Diffusion coefficient of an exclusion process with longer or concerted jumps

Each site of an infinite chain is empty (0) or holds a particle (1). Strings of adjacent sites change at these rates:
0101 ⇌ 0011: 2 both ways
1100 ⇌ 1010: 2 both ways
1101 ⇌ 1011: 1 both ways
1100 ⇌ 0011: 2 both ways
1110 ⇌ 0111: 1/2 both ways
In equilibrium the sites are independent, and 0, 1 have probabilities 1/2, 1/2. Particles are conserved, so there is no gap: if nothing else is conserved, hydrodynamics predicts that a wave of small wave number k relaxes at the rate Dk². Bound the Green–Kubo coefficient D.

Bounds are rounded outwards (lower ones down, upper ones up). Percentages come from the printed bounds, and the one after “at least” is rounded down.

The density is 1/2, and the particle number's variance per site is χ = 1/4. By the Varadhan–Spohn formula, Dχ is the infimum of ΣPc(d + δG)². The sum is over the forward moves, of probability P, rate c and particle displacement d, and δG is the change in any weighted count G of local patterns. G = 0 gives Dχ ≤ (1/16)(2) + (1/16)(2) + (1/16) + (1/16)(2)(16) + (1/16)(1/2)(9) = 83/32, so D ≤ 83/8.

Upper bounds. Let N count a pattern, with * for any site. Scaling one count optimally removes b²/A, where b = ΣPc·d·δG and A = ΣPc·δG². For G = N(1*11) − N(11*1), the flux Pc splits by (d, δG) as (1, −1): 9/64, (1, 0): 33/256, (1, 1): 5/128, (1, 2): 1/256, (3, −2): 1/2048, (3, −1): 3/512, (3, 0): 19/1024, (3, 1): 3/512, (3, 2): 1/2048, (4, −2): 1/128, (4, −1): 3/64, (4, 0): 9/128. The distinct gains from a pattern of up to 4 sites that contains no 0, alone or less its mirror image:
G | b | A | D ≤
N(1*11) | −11/64 | 71/256 | 9.949
N(1*11) − N(11*1) | −11/32 | 37/128 | 8.740

Lower bounds. Take other reversible rates a, of either sign, on the same moves, such that forward minus backward rates in a window equal h(window less its last site) − h(window less its first). Then ΣPa·δG = 0 for every G, and Cauchy–Schwarz gives Dχ ≥ (ΣPad)²/Σ(Pa²/c).
With each rule padded to 4 sites, take a = −3 for 0101→0011, −3 for 1100→1010, 7 for 1101→1011, 13 for 1100→0011, 4 for 1110→0111. Then h = 10[*11] + 3[1*1] + 10[11*] − 9[111], where brackets test a pattern. So Dχ ≥ (65/16)²/(349/32), and D ≥ 6.053.
With each rule padded to 6 sites, take a = −1 for 001010→000110, −5 for 001011→000111, 1 for 101010→100110, −3 for 101011→100111, −1 for 011000→010100, 1 for 011001→010101, −5 for 111000→110100, −3 for 111001→110101, 15 for 011010→010110, 8 for 011011→010111, 8 for 111010→110110, 1 for 111011→110111, 21 for 011000→000110, 19 for 011001→000111, 19 for 111000→100110, 17 for 111001→100111, 4 for 011100→001110, 5 for 011101→001111, 5 for 111100→101110, 6 for 111101→101111. Then h = 20[**11*] − 6[**111] + [*1*1*] + 4[*1*11] + 20[*11**] − 23[*111*] + 3[*1111] + 2[1*1*1] − 3[1*111] + 4[11*1*] + 3[11*11] − 6[111**] − 3[111*1] + 3[1111*]. So Dχ ≥ (95/16)²/(165/8), and D ≥ 6.837.

Optimizing over all patterns, or all such rates, within a window:
sites | independent choices of a | D ≥ | D ≤ | seconds
2 | – | – | 10.38 | <0.01
3 | – | – | 10.38 | <0.01
4 | 3 | 6.053 | 8.740 | 0.01
5 | – | – | 8.737 | 0.09
6 | 6 | 6.839 | 8.658 | 0.1
7 | – | – | 8.631 | 0.5
8 | 18 | 8.218 | 8.624 | 2
10 | 66 | 8.450 | – | 1

So 8.450 ≤ D ≤ 8.624, a width of 2.0% of the upper bound. The uncorrelated estimate G = 0 is too high by at least 20%. With the same rates at other densities (a on 8 sites, G on 7):
density | bound from G = 0 | D ≥ | D ≤
1/10 | 3.295 | 2.990 | 3.044
1/4 | 7.094 | 5.854 | 6.072
3/4 | 9.844 | 8.549 | 8.832
9/10 | 7.695 | 7.372 | 7.448